Twelve spin-polarized electrons on Haldane's sphere at 2l = 18 with V₃ repulsion

N = 12 spin-polarized electrons share the 19 orbitals of one Landau level on a sphere, a finite shell with l = 9. That is the value 2l = (3/2) N of the conjugate Laughlin ν = 2/3 state. With n_m the number of pairs of angular momentum 2l − m (m odd), and Haldane's pseudopotentials V_m as coefficients,
H = n₃.
Bound the ground-state energy E.

Bounds are rounded outwards (lower ones down, upper ones up), and the certificate's constant down. Gaps come from the printed numbers.

The 9 numbers n_m ≥ 0 sum to 66. Spread evenly over the pair states they give 11.965, the mean energy of all 50,388 states. The occupations 1100100011111111100 of the L_z orbitals give E ≤ 10.059. An unrestricted determinant (0.2 s) gives E ≤ 9.789. The best vector in 1,656 occupation states (0.2 s) gives E ≤ 9.055. Gaps to the best upper bound are given as shares of the 2.910 gained below that mean.

Minimizing ⟨H⟩ over mean n_m, under conditions that every state obeys, bounds E from below. The rank-k density multipole has the square G_k = 12 + 2 Σ R_k(m) n_m ≥ 0, where the 6j symbol in R_k(m) = 19(−1)^m{9 9 18−m; 9 9 k} makes it a polynomial in x = (18 − m)(19 − m)/180 − 1: R₁ = x, R₂ = (180 x² + x − 60)/119. The seven holes form h_m = n_m − (5/19) w_m ≥ 0 pairs in a channel of w_m states, so n₁ ≥ 175/19, n₃ ≥ 155/19, n₅ ≥ 135/19 and so on.
The G_k with k ≤ 6 leave the bound at the trivial 0.
With G₁, …, G₈ alone, the minimum 3.051 has n₁ ≈ 14.64, n₃ ≈ 3.0519, n₅ ≈ 16.51, n₇ ≈ 3.99, n₉ ≈ 20.39, n₁₃ ≈ 7.30 and n₁₅ ≈ 0.118, where R₇ ≈ −0.253, −0.001, −0.153, 0.315, −0.173, 0.340, 0.228 and G₁ = G₂ = G₄ = G₅ = G₆ = G₇ = 0. Dually, with rounded multipliers, every V_m ≥ 0.3618 + 0.7167 R₁ + 0.3070 R₂ + 0.2363 R₄ + 0.7609 R₅ + 0.8635 R₆ + 0.5883 R₇, and Σ R_k n_m ≥ −6, so E ≥ 66·0.3618 − 6·3.4727 ≥ 3.042.
Each row gives the bound, and the multipole that its minimum violates most, both from unrounded n_m.
conditions | E ≥ | gap | worst multipole | time
G_k, k ≤ 6 | 0.000 | 311% | G₇ = −15 | 1 ms
G_k, k ≤ 8 | 3.051 | 206% | G₁₁ = −13 | 2 ms
G_k, k ≤ 10 | 3.051 | 206% | G₁₁ = −13 | 2 ms
G_k, k ≤ 12 | 3.624 | 187% | G₁₅ = −0.28 | 2 ms
G_k, k ≤ 16 | 3.643 | 186% | all ≥ 0 | 4 ms
all G_k, holes | 8.157 | 31% | all ≥ 0 | 6 ms

A rounded certificate for the full linear program subtracts
h₃
from H, leaving the constant 8.15789 and pair energies ≥ 0.00000. So E ≥ 0 + 8.15789 ≥ 8.157. The best trial state's excess of 0.898 over that sits, by unrounded values, in h₃ (100%).

For cubic O, O†O + OO† has no three-body part, so it constrains the n_m too. Its positivity for O = a†a†a† (T1: 23 blocks up to 3×3, 40 ms) leaves the bound as it is. Adding O = a†a†a (T2: 27 blocks up to 9×9, 0.1 s) leaves the bound as it is. In all, 8.157 ≤ E ≤ 9.055.

The mean n_m at each optimum, and the structure factor from all the unrounded n_m (uncertified):
m | x | spread evenly | linear program | best trial
1 | 0.70 | 13.51 | 15.21 | 12.61
3 | 0.33 | 11.96 | 8.16 | 9.05
5 | 0.01 | 10.42 | 8.83 | 12.89
7 | −0.27 | 8.88 | 9.11 | 8.46
9 | −0.50 | 7.33 | 9.84 | 9.25
11 | −0.69 | 5.79 | 3.95 | 5.75
13 | −0.83 | 4.25 | 8.27 | 3.98
15 | −0.93 | 2.70 | 1.84 | 3.09
17 | −0.99 | 1.16 | 0.79 | 0.92
G_k/12 for k = 1, …, 12, linear program: 0, 0.86, 0.77, 0, 0.18, 0, 0.61, 0.21, 0.58, 0.86, 0.09, 0.79.
Best trial: 0.01, 0.28, 0.73, 0.52, 0.32, 0.27, 0.32, 0.54, 0.85, 0.44, 0.28, 0.31.

With the same H and other fluxes:
2l | E ≥ | E ≤
16 | 11.117 | 11.118
17 | 9.666 | 9.854
18 | 8.157 | 9.055
19 | 7.041 | 8.123
The cusp E(17) + E(19) − 2E(18) lies between −1.403 and 1.663, which leaves its sign open.